Two-electron density-matrix bounds for silabenzene (C₅H₆Si), (10e, 10o)

The model geometry is planar C2v, with these bond lengths in Å: C1–C2, C1–C5 1.39; C2–C3, C4–C5 1.38; Si–C3, Si–C4 1.80; C1–H1 1.08; C2–H2, C5–H6 1.08; C3–H3, C4–H5 1.08; Si–H4 1.45. Angles: C5–C1–C2 126°, C3–C2–C1 126°, H2–C2–C1 116°, H3–C3–C2 118°. H is the Coulomb Hamiltonian of 10 electrons in the 10 natural orbitals of a ¹A₁ CASSCF/6-31G solution, with 20 inner orbitals (11 a₁, 1 b₁, 8 b₂) kept full. This finite model is defined by its integrals in double precision, and its lower bounds say nothing about the continuum.

Orbitals (C2v labels; main atomic weights):
1 (a₁): σ(C1–H1); H1 1s 44%, C1 2p 41%
2 (a₁): σ(Si–H4); H4 1s 52%, Si 3p 31%
3 (b₁): π(C–C, Si–C); C2/C5 2p 41%, C3/C4 2p 28%, C1 2p 21%
4 (a₂): π(C2–C3, C4–C5); C3/C4 2p 52%, C2/C5 2p 48%
5 (b₁): π(C–C, Si–C); Si 3p 38%, C1 2p 30%, C3/C4 2p 23%
6 (b₁): π*(C–C, Si–C); Si 3p 44%, C1 2p 26%
7 (a₂): π*(C2–C3, C4–C5); C2/C5 2p 52%, C3/C4 2p 47%
8 (b₁): π*(C–C, Si–C); C2/C5 2p 40%, C3/C4 2p 29%, C1 2p 22%
9 (a₁): σ*(Si–H4); H4 1s 44%, Si 3s 26%
10 (a₁): σ*(C1–H1); H1 1s 54%, C1 2p 27%

The determinant Φ with occupations |2222200000⟩ lies at −481.5934 hartree. E is H's lowest singlet eigenvalue, in millihartree (mEh) from there, and −E will be called the correlation energy. How closely does each positivity condition bound E, and what does it forbid?

Energy bounds are rounded outwards (lower ones down, upper ones up). The gaps and percentages that follow come from the printed numbers, and are rounded down where marked ≥.

⟨H⟩ is linear in the one- and two-electron density matrices (the moments), so its minimum under conditions that every state obeys is a lower bound, here certified in interval arithmetic. The minimizing moments are called the optimum. With annihilators a, occupations n = a†a and their total N, ⟨B†B⟩ ≥ 0 for any linear combination B of monomials aa (D), a†a† (Q) or a†a (G). For aaa (T1) or a†aa (T2), the three-electron terms cancel in ⟨B†B + BB†⟩ ≥ 0. The moments are spin-invariant, and obey the sum rules ⟨X(N − 10)⟩ = ⟨XS_z⟩ = 0 for X = 1 or a†a. So the 10 electrons form 15 singlet and 30 triplet pairs, as do the 10 holes. The 806 distinct moments fill blocks of these sizes.
operators | A₁ | A₂ | B₁ | B₂
D, Q, spin 0 | 23 | 8 | 16 | 8
D, Q, spin 1 | 13 | 8 | 16 | 8
G, spin 0 | 36 | 16 | 32 | 16
G, spin 1 | 36 | 16 | 32 | 16
T1, spin 1/2 | 100 | 66 | 100 | 64
T1, spin 3/2 | 32 | 24 | 32 | 32
T2, spin 1/2 | 304 | 200 | 304 | 192
T2, spin 3/2 | 132 | 90 | 132 | 96

H couples Φ by V = 94 mEh to a function with occupations |2221111000⟩ that lies Δ = 593 above it, so those two alone reach about Δ/2 − √(V² + Δ²/4) = −15. Full CI (5,068 ¹A₁ functions) gives a state Ψ with the leading weights |2222200000⟩ 0.847, |2221111000⟩ 0.035, |2222020000⟩ 0.030, |2220202000⟩ 0.019, |2211201100⟩ 0.015, |2212110100⟩ 0.014 and occupations 1.981, 1.977, 1.953, 1.895, 1.872, 0.128, 0.107, 0.046, 0.023, 0.019. Ψ proves E ≤ −110.586 and is numerically exact, so a lower bound's gap to that is its own slack. Among cheaper upper bounds, CISD (111 functions) gives −99.2, CISDT (555 functions) gives −100.5 and CISDTQ (1,745 functions) gives −110.13.

In the ladder, Pauli caps each spin orbital at one electron. An eigenvalue is the least value of a condition's mean square over B with coefficients of norm 1, and the last column has those below −10⁻⁵ of the next two conditions, at each optimum.
conditions | E ≥ | gap | gap over −E | seconds | eigenvalues
D | −7369 | 7258.414 | 6564% | 0.3 | Q −4.0, G −20
D+Pauli | −4299 | 4188.414 | 3787% | 0.3 | Q −1.0, G −7.8
DQ | −1952 | 1841.414 | 1665% | 0.3 | G −4.0, T1 −0.50
DG | −134.2 | 23.614 | 21% | 0.5 | Q −0.050, T1 −0.052
DQG | −128.60 | 18.014 | 16% | 0.7 | T1 −0.017, T2 −0.024
DQG+T1 | −115.13 | 4.544 | 4.1% | 1.3 | T2 −0.0050
DQG+T2 | −111.293 | 0.707 | 0.64% | 9.6 | T1 −0.00005
DQG+T1+T2 | −111.291 | 0.705 | 0.64% | 11 | –

D alone lets orbital 2 [σ(Si–H4)] hold 4.97 electrons, and Pauli closes 42% of the D gap.

The D+Pauli optimum violates Q, for example on orbital 2 [σ(Si–H4)]. For B = a†₂↑a†₂↓, B†B = (1−n₂↑)(1−n₂↓) = 1 − n₂↑ − n₂↓ + n₂↑n₂↓ has the mean 0.011 in Ψ, but −0.976 in that optimum. In all, Q closes 56% of the D+Pauli gap. Imposing this inequality alone gives E ≥ −3846, or 19% of the gain from Q.

The DQ optimum violates G, for example on orbitals 4 [π(C2–C3, C4–C5)] and 7 [π*(C2–C3, C4–C5)]. For B = a†₄↑a₇↑, B†B = (1−n₄↑)n₇↑ = n₇↑ − n₄↑n₇↑ has the mean 0.033 in Ψ, but −1.500 in that optimum. In all, G closes 99.0% of the DQ gap. Imposing this inequality alone gives E ≥ −1950, or 0.1% of the gain from G. All of G on these 2 orbitals gives E ≥ −1950, or 0.1% of that gain.

The DG optimum violates Q, for example on orbitals 5 [π(C–C, Si–C)] and 6 [π*(C–C, Si–C)]. Take B₁ = a†₆↑a†₆↓ and B₂ = a†₅↑a†₅↓.
rounded mean of | Ψ | DG
B₁†B₁ = (1−n₆↑)(1−n₆↓) = 1 − n₆↑ − n₆↓ + n₆↑n₆↓ | 0.909 | 0.916
B₂†B₂ = (1−n₅↑)(1−n₅↓) = 1 − n₅↑ − n₅↓ + n₅↑n₅↓ | 0.036 | 0.025
B₁†B₂ = a₆↓a₆↑a†₅↑a†₅↓ = a†₅↑a†₅↓a₆↓a₆↑ | −0.174 | −0.169
In the last column the cross term's size exceeds the Cauchy–Schwarz limit √(0.916×0.025) = 0.151. For B = B₁ + 5B₂, ⟨B†B⟩ = 0.916 + 25×0.025 − 10×0.169 = −0.149, against 0.069 in Ψ. In all, Q closes 24% of the DG gap. Imposing this 2×2 block alone gains next to nothing. All of Q on these 2 orbitals gains next to nothing.

The DQG optimum violates T1, for example on orbitals 4 [π(C2–C3, C4–C5)], 5 [π(C–C, Si–C)], 6 [π*(C–C, Si–C)], 7 [π*(C2–C3, C4–C5)] and 8 [π*(C–C, Si–C)]. Take B₁ = a₈↑a₇↑a₆↑ and B₂ = a₈↑a₅↑a₄↑ (braces are anticommutators).
rounded mean of | Ψ | DQG
{B₁†, B₁} = n₆↑n₇↑n₈↑ + (1−n₆↑)(1−n₇↑)(1−n₈↑) = 1 − n₆↑ − n₇↑ − n₈↑ + n₆↑n₇↑ + n₆↑n₈↑ + n₇↑n₈↑ | 0.872 | 0.887
{B₂†, B₂} = n₄↑n₅↑n₈↑ + (1−n₄↑)(1−n₅↑)(1−n₈↑) | 0.015 | 0.004
{B₁†, B₂} = [n₈↑ + (1−n₈↑)]a†₆↑a†₇↑a₅↑a₄↑ = a†₆↑a†₇↑a₅↑a₄↑ | −0.077 | −0.094
In the last column the cross term's size exceeds the Cauchy–Schwarz limit √(0.887×0.004) = 0.060. For B = B₁ + 7B₂, ⟨B†B + BB†⟩ = 0.887 + 49×0.004 − 14×0.094 = −0.233, against 0.529 in Ψ. In all, T1 closes 75% of the DQG gap. Imposing this 2×2 block alone gives E ≥ −128.46, or 1.0% of the gain from T1. All of T1 on these 5 orbitals gives E ≥ −126.86, or 13% of that gain.

The DQG optimum violates T2, for example on orbitals 3, 5 [π(C–C, Si–C)] and 7 [π*(C2–C3, C4–C5)]. Take B₁ = a†₃↓a₇↑a₅↑ and B₂ = a†₅↓a₇↑a₃↑.
rounded mean of | Ψ | DQG
{B₁†, B₁} = (1−n₃↓)n₅↑n₇↑ + n₃↓(1−n₅↑)(1−n₇↑) = n₃↓ − n₃↓n₅↑ − n₃↓n₇↑ + n₅↑n₇↑ | 0.041 | 0.045
{B₂†, B₂} = n₃↑(1−n₅↓)n₇↑ + (1−n₃↑)n₅↓(1−n₇↑) | 0.011 | −0.002
{B₁†, B₂} = −[n₇↑ + (1−n₇↑)]a†₅↑a†₅↓a₃↓a₃↑ = −a†₅↑a†₅↓a₃↓a₃↑ | −0.009 | −0.018
The last column's −0.002 for B₂ is already impossible, and the cross term makes it worse. For B = B₁ + 2B₂, ⟨B†B + BB†⟩ = 0.045 − 4×0.002 − 4×0.018 = −0.035, against 0.049 in Ψ. In all, T2 closes 96% of the DQG gap. Imposing this 2×2 block alone gives E ≥ −128.40, or 1.2% of the gain from T2. All of T2 on these 3 orbitals gives E ≥ −128.28, or 1.8% of that gain.

The DQG+T1 optimum violates T2, for example on orbitals 6, 8 [π*(C–C, Si–C)] and 10 [σ*(C1–H1)]. Take B₁ = a†₁₀↓a₁₀↑a₈↑ and B₂ = a†₁₀↓a₁₀↑a₆↑.
rounded mean of | Ψ | DQG+T1
{B₁†, B₁} = n₈↑n₁₀↑(1−n₁₀↓) + (1−n₈↑)(1−n₁₀↑)n₁₀↓ = n₁₀↓ + n₈↑n₁₀↑ − n₈↑n₁₀↓ − n₁₀↑n₁₀↓ | 0.00089 | 0.00087
{B₂†, B₂} = n₆↑n₁₀↑(1−n₁₀↓) + (1−n₆↑)(1−n₁₀↑)n₁₀↓ | 0.00063 | 0.00050
{B₁†, B₂} = [n₁₀↑(1−n₁₀↓) − (1−n₁₀↑)n₁₀↓]a†₈↑a₆↑ = (n₁₀↑ − n₁₀↓)a†₈↑a₆↑ | −0.00049 | −0.00086
In the last column the cross term's size exceeds the Cauchy–Schwarz limit √(0.00087×0.00050) = 0.00066. For B = B₁ + B₂, ⟨B†B + BB†⟩ = 0.00087 + 0.00050 − 2×0.00086 = −0.00035, against 0.00054 in Ψ. In all, T2 closes 84% of the DQG+T1 gap. Imposing this 2×2 block alone gains next to nothing. All of T2 on these 3 orbitals gains next to nothing.

The optima's moments, here and above, are uncertified. In this selection, n with no arrow counts both spins, and S is an orbital's spin.
rounded mean of | Ψ | DQG+T1+T2 | DQG+T1 | DQG | DQ
n₁ | 1.981 | 1.980 | 1.978 | 1.978 | 1.000
n₂ | 1.977 | 1.977 | 1.976 | 1.975 | 1.000
n₃ | 1.953 | 1.952 | 1.952 | 1.942 | 1.000
n₄ | 1.895 | 1.893 | 1.886 | 1.884 | 1.000
n₅ | 1.872 | 1.870 | 1.864 | 1.860 | 1.000
n₆ | 0.128 | 0.130 | 0.137 | 0.139 | 1.000
n₇ | 0.107 | 0.110 | 0.118 | 0.117 | 1.000
n₈ | 0.046 | 0.046 | 0.046 | 0.058 | 1.000
n₉ | 0.023 | 0.023 | 0.024 | 0.026 | 1.000
n₁₀ | 0.019 | 0.019 | 0.020 | 0.022 | 1.000
a†₆↑a†₆↓a₅↓a₅↑ | −0.174 | −0.174 | −0.175 | −0.168 | −0.038
a†₇↑a†₇↓a₄↓a₄↑ | −0.142 | −0.142 | −0.145 | −0.135 | −0.123
a†₉↑a†₉↓a₂↓a₂↑ | −0.103 | −0.103 | −0.103 | −0.105 | 0.000
S₄·S₆ | −0.025 | −0.025 | −0.028 | −0.031 | −0.011
S₅·S₇ | −0.025 | −0.025 | −0.027 | −0.031 | −0.049

So −111.291 ≤ E ≤ −110.586. CISD provably holds at least 99.2/128.60 ≥ 77.1% of the correlation energy by DQG, and 99.2/111.291 ≥ 89.1% by DQG+T1+T2.